Extended Bose–Hubbard model on the chain at filling 1/2

Each site of the infinite chain holds any number of bosons, n = b†b. A site has 2 neighbours.
H = −Σ_⟨ij⟩ K_ij + Σ_⟨ij⟩ n_i n_j + Σ u_i, with K_ij = b_i†b_j + h.c. and u = n(n − 1).
Bound e, the lowest energy per site at mean density ⟨n⟩ = 1/2.

Bounds and percentage ranges are rounded outwards (lower ends down, upper ends up). Gaps and other percentages come from the printed numbers.

Anderson's bound writes H as a sum of overlapping cluster Hamiltonians h, each at least its lowest level. Single bonds need no chemical potential here. Each h conserves N = Σ n, so small N can be diagonalized (levels at or near the minimum are rounded down, to certified floors). For the tail of large N, h is bounded by a sum of one-site floors, since ±K_ij ≤ n_i + n_j, and n_i n_j ≥ 0.
A bond has h = −K₁₂ + n₁n₂ + ½(u₁ + u₂). On |1, 1⟩, |2, 0⟩ (symmetrized) it is [1, −2; −2, 1]. For N = 0…4 the lowest levels are 0, −1.0001, −1.0001, 0, 2. For whole n the floor is 0.5n² − 1.5n ≥ n − 3 on each end, so h ≥ N − 6, which is at least −1 from N = 5 on. So e ≥ −1.0001 ≥ −1.001.

For the star of bonds around a site, let h be 0.59u + 0.38n at the centre, plus the mean of 0.41u + 0.33n − K + n n_centre over its 2 neighbours. For N = 0…6 the lowest levels are 0, −0.4428, −0.4435, −0.132, 0.441, 1.255, 2.293. For whole n the floor is 0.59n² − 1.21n ≥ 0.6n − 1.26 on the centre and 0.205n² − 0.54n ≥ 0.6n − 1.575 on each of 2 tips, so h ≥ 0.6N − 4.41, which is at least −0.21 from N = 7 on. The stars add up to H with u replaced by u + 0.71n, so e ≥ −0.355 − 0.4435 ≥ −0.799.

Trial states bound e from above. The best Gutzwiller product of one-site states that was found has probabilities P(0), P(1), … ≈ 0.561, 0.381, 0.055, 0.003, <0.001, … with |⟨b⟩| = 0.69. From its unrounded amplitudes, on-site energy 0.1275, neighbours' interaction 0.25 and hopping −0.951 give e ≤ −0.573. Products of clusters of 2 sites, holding 1/2 of the bonds, give −0.625. Matrix-product states of bond dimension 2, 4, 8 and 12 give −0.702, −0.714, −0.716 and −0.716.

In the table, a cluster's bonds first have equal weights within a class, each with its share of its ends. Then each u, n, K_ij and n_i n_j gets its own weight. The chemical potential is optimized for every entry. Sectors up to the listed N are certified one by one, on symmetric states, which hold the lowest level by Perron–Frobenius. An asterisk means that the tail's floor is reached, so a higher N could do better. Gaps from the reweighted bounds to −0.716 are relative to T = 0.937, the size of the hopping energy in the matrix-product state.
clusters | sites | N ≤ | states in the largest sector | e ≥ (equal) | e ≥ (reweighted) | gap | seconds
bonds | 2 | 24 | 13 | −1.001 | −1.001 | 30% | 0.05
stars | 3 | 8 | 25 | −0.800 | −0.799 | 8.9% | 0.06
4 consecutive sites | 4 | 13 | 280 | −0.803 | −0.781* | 6.9% | 0.5
5 consecutive sites | 5 | 13 | 1204 | −0.763 | −0.750 | 3.6% | 0.4
6 consecutive sites | 6 | 23 | 49140 | −0.767 | −0.746* | 3.2% | 22
7 consecutive sites | 7 | 21 | 148148 | −0.750 | −0.735 | 2.0% | 81

Once averaged over the lattice's symmetries, a state has the same ⟨n⟩, ⟨u⟩ and ⟨K⟩ throughout each class, and reweighting exploits that. The optimum of the equally weighted 7 consecutive sites has these uncertified averages:
part | averages | its best share of the class's u or K
α: 2 sites of degree 1 | ⟨n⟩ = 0.51, ⟨u⟩ = 0.057 | 0.04
β: 2 sites of degree 2 | ⟨n⟩ = 0.52, ⟨u⟩ = 0.089 | 0.23
γ: 2 sites of degree 2 | ⟨n⟩ = 0.48, ⟨u⟩ = 0.079 | 0.46
δ: 1 site of degree 2 | ⟨n⟩ = 0.49, ⟨u⟩ = 0.076 | 0.27
2 bonds α–β | ⟨K⟩ = 1.02 | 0.14
2 bonds β–γ | ⟨K⟩ = 0.92 | 0.35
2 bonds γ–δ | ⟨K⟩ = 0.90 | 0.51
After reweighting, ⟨u⟩ = 0.082 on sites and ⟨K⟩ = 0.95 on bonds. Leaving the weights of n, of u or of the bonds unoptimized gives −0.736, −0.740 or −0.747. With all weights free, also making equivalent sites agree on every P(n) up to n = 4 adds nothing visible. At the reweighted optimum (−0.735) the 7-site cluster has N = 3 and 4 with weights 0.50 and 0.50, and P(n) ≈ 0.541, 0.419, 0.040, <0.001, … on a site of degree 2, against 0.542, 0.416, 0.041, 0.001, <0.001, … in the matrix-product state. Thus −0.735 ≤ e ≤ −0.716, and the Gutzwiller bound is too high by 15% to 18% of T.

With the hopping scaled by s, using reweighted 5 consecutive sites:
s | e ≥ | Gutzwiller e ≤ | its largest |⟨b⟩|
1/4 | −0.085 | 0.001 | 0
1/2 | −0.286 | −0.112 | 0.66
3/4 | −0.514 | −0.338 | 0.68
5/4 | −0.990 | −0.813 | 0.69
3/2 | −1.233 | −1.055 | 0.70
2 | −1.723 (limited by the tail) | −1.544 | 0.70
As e is concave in s, the true hopping energy at s = 1 is at least (−1.723 + 0.716)/1 = −1.007 and at most (−0.716 + 0.286)/0.5 = −0.86.